Two qubits with YY coupling, and one mode with anisotropic coupling

With Pauli matrices X, Y, Z and an untruncated oscillator a, in units of a's quantum,
H = 0.5(Z₁ + Z₂) + 0.25Y₁Y₂ + a†a + [(0.6X₁ + 0.3iY₁ + 0.3X₂ + 0.15iY₂)a† + h.c.].
Bound the ground energy E from below, by sums of squares and by constraints on the ground state's moments.

Bounds are rounded outwards (lower ones down, upper ones up). Gaps and percentages come from the printed numbers, unless stated otherwise.

H is real and commutes with Z₁Z₂(−1)^(a†a). A Ritz state with up to 8 quanta gives E ≤ −1.51439099, which is S ≈ 0.484 below the uncoupled level at −1.0308. Dropping the square A†A with A = 0.6X₁ + 0.3iY₁ + 0.3X₂ + 0.15iY₂ + a leaves −0.5625 + 0.86Z₁ + 0.59Z₂ − 0.36X₁X₂ + 0.16Y₁Y₂, so E ≥ −2.1030, a gap of 1.2 S.

Any other squares A†A may be dropped too, if what remains acts on the qubits alone. Letting A combine a, a† and qubit operators of the same symmetry gives −1.5718, closing 90% of that gap. Further terms in A, the best pair first, with the runners-up in brackets:
Z₁a and Z₁a†: −1.5187, 99% closed (in their place, the pair with Z₁Z₂a would reach about −1.5319 and that with Y₁Y₂a −1.5392).

Pruned and rounded, such a certificate is H = R + Σ Qᵢⱼvᵢ†vⱼ, with Q positive semidefinite and given by its lower triangle:
v = (X₁, iY₁, X₂, iY₂, a, a†, Z₁a, Z₁a†),
Q = [0.279; −0.309, 0.528; 0, −0.004, 0.337; −0.017, 0.125, −0.25, 0.246; 0.104, 0.202, 0.204, 0.021, 0.72; 0.084, −0.188, 0.096, −0.129, −0.073, 0.102; −0.169, 0.257, 0.004, 0.046, 0.059, −0.085, 0.13; −0.079, 0.155, −0.004, 0.046, 0.085, −0.059, 0.073, 0.048].
Expanding reproduces H's terms with oscillators, here up to adjoints:
X₁a: 0.104 + 0.084 + 0.257 + 0.155 = 0.6
iY₁a: 0.169 − 0.079 − 0.202 − 0.188 = −0.3
X₂a: 0.204 + 0.096 = 0.3
iY₂a: −0.021 − 0.129 = −0.15
a†a: 0.72 + 0.102 + 0.13 + 0.048 = 1
Z₁X₂a: 0.004 − 0.004 = 0
iZ₁Y₂a: −0.046 + 0.046 = 0
a²: −0.073 + 0.073 = 0
Z₁a²: 0.085 − 0.085 = 0
Z₁a†a: 2·0.059 − 2·0.059 = 0
What remains is R = −1.54, so E ≥ −1.54. This short version closes 96% of the first gap.

Allowing every A that is linear in the oscillator is the same as minimizing ⟨H⟩ over moments of degree 2 with all ⟨A†A⟩ ≥ 0, and gives −1.514444. An eigenstate also has ⟨[H, O]⟩ = 0, which that optimum violates. Of the most violated cases, these four gain most, with shares from unrounded bounds:
[H, Z₁X₂a] = −0.3Z₁ − 0.3X₁X₂ − 0.6iY₁X₂ + 0.15Z₁Z₂ − Z₁X₂a + iZ₁Y₂a + 0.6(X₁X₂a² − X₁X₂a†a) − 1.2i(Y₁X₂a² + Y₁X₂a†a) − 0.3(Z₁Z₂a² − Z₁Z₂a†a) has the mean 0.0020. Imposed alone, it closes 2.1% of what is left.
[H, X₂a] = −0.3 + 0.15Z₂ − 0.6X₁X₂ − 0.3iY₁X₂ − X₂a + iY₂a − 0.5iY₁Z₂a − 0.3(Z₂a² − Z₂a†a) has the mean 0.0014. Imposed alone, it closes 2.0% of what is left.
[H, iY₂a] = 0.15 − 0.3Z₂ − 0.6iX₁Y₂ + 0.3Y₁Y₂ + X₂a − iY₂a − 0.6(Z₂a² + Z₂a†a) has the mean 0.0019. Imposed alone, it closes 1.5% of what is left.
[H, X₁Z₂a] = −0.6Z₂ − 0.15X₁X₂ − 0.3iX₁Y₂ + 0.3Z₁Z₂ − X₁Z₂a + iY₁Z₂a + 0.3(X₁X₂a² − X₁X₂a†a) − 0.6i(X₁Y₂a² + X₁Y₂a†a) − 0.6(Z₁Z₂a² − Z₁Z₂a†a) has the mean −0.0013. Imposed alone, it closes 1.2% of what is left.
A ground state has ⟨O†[H, O]⟩ ≥ 0 as well, since O cannot lower its energy. One case limits the fourth moment:
O = a²: ⟨1.2X₁a†²a + 0.6iY₁a†²a + 0.6X₂a†²a + 0.3iY₂a†²a + 2a†²a²⟩ ≤ 0.

In the table O runs over the products whose commutator fits the degree, and ⟨Oᵢ†[H, Oⱼ]⟩ is a positive matrix.
constraints | moments | lower bound | gap/S | time
degree 2: squares | 27 | −1.514444 | 1.1e-4 | 10 ms
and [H, O] | 27 | −1.5143966 | 1.2e-5 | 20 ms
and O†[H, O] | 27 | −1.5143966 | 1.2e-5 | 30 ms
degree 4: squares alone | 65 | −1.514444 | 1.1e-4 | 40 ms
and O†[H, O] for O = a² | 65 | −1.5143950 | 8.3e-6 | 30 ms
and [H, O] | 65 | −1.5143926 | 3.3e-6 | 40 ms
and O†[H, O] | 65 | −1.51439105* | 1.2e-7 | 80 ms
*Proved, but the solver was too inaccurate to tell whether these constraints give more.
Squares of degree 4 alone gain nothing, as their quartic terms cannot cancel. The solver's residuals are bounded with the ground state's ‖aᵏψ‖ ≤ 1.35ᵏ, which follows from taking those powers for O. Maximizing ⟨H⟩ under the last row's constraints gives E ≤ −1.5143909 with no trial state.

With ⟨H⟩ held below the Ritz bound, the sixth row encloses these moments of the equal mixture of ground states:
moment | first row's optimum (uncertified) | proved
⟨Z₁⟩ | −0.670 | [−0.6694, −0.6693]
⟨Z₂⟩ | −0.835 | [−0.8353, −0.8352]
⟨Y₁Y₂⟩ | −0.113 | [−0.1134, −0.1133]
⟨X₁a⟩ | −0.481 | [−0.4808, −0.4807]
⟨iY₁a⟩ | 0.255 | [0.2547, 0.2548]
⟨X₂a⟩ | −0.372 | [−0.3716, −0.3715]
⟨iY₂a⟩ | 0.159 | [0.1593, 0.1594]
⟨a²⟩ | 0.300 | [0.2995, 0.2996]
⟨a†a⟩ | 0.267 | [0.2667, 0.2668]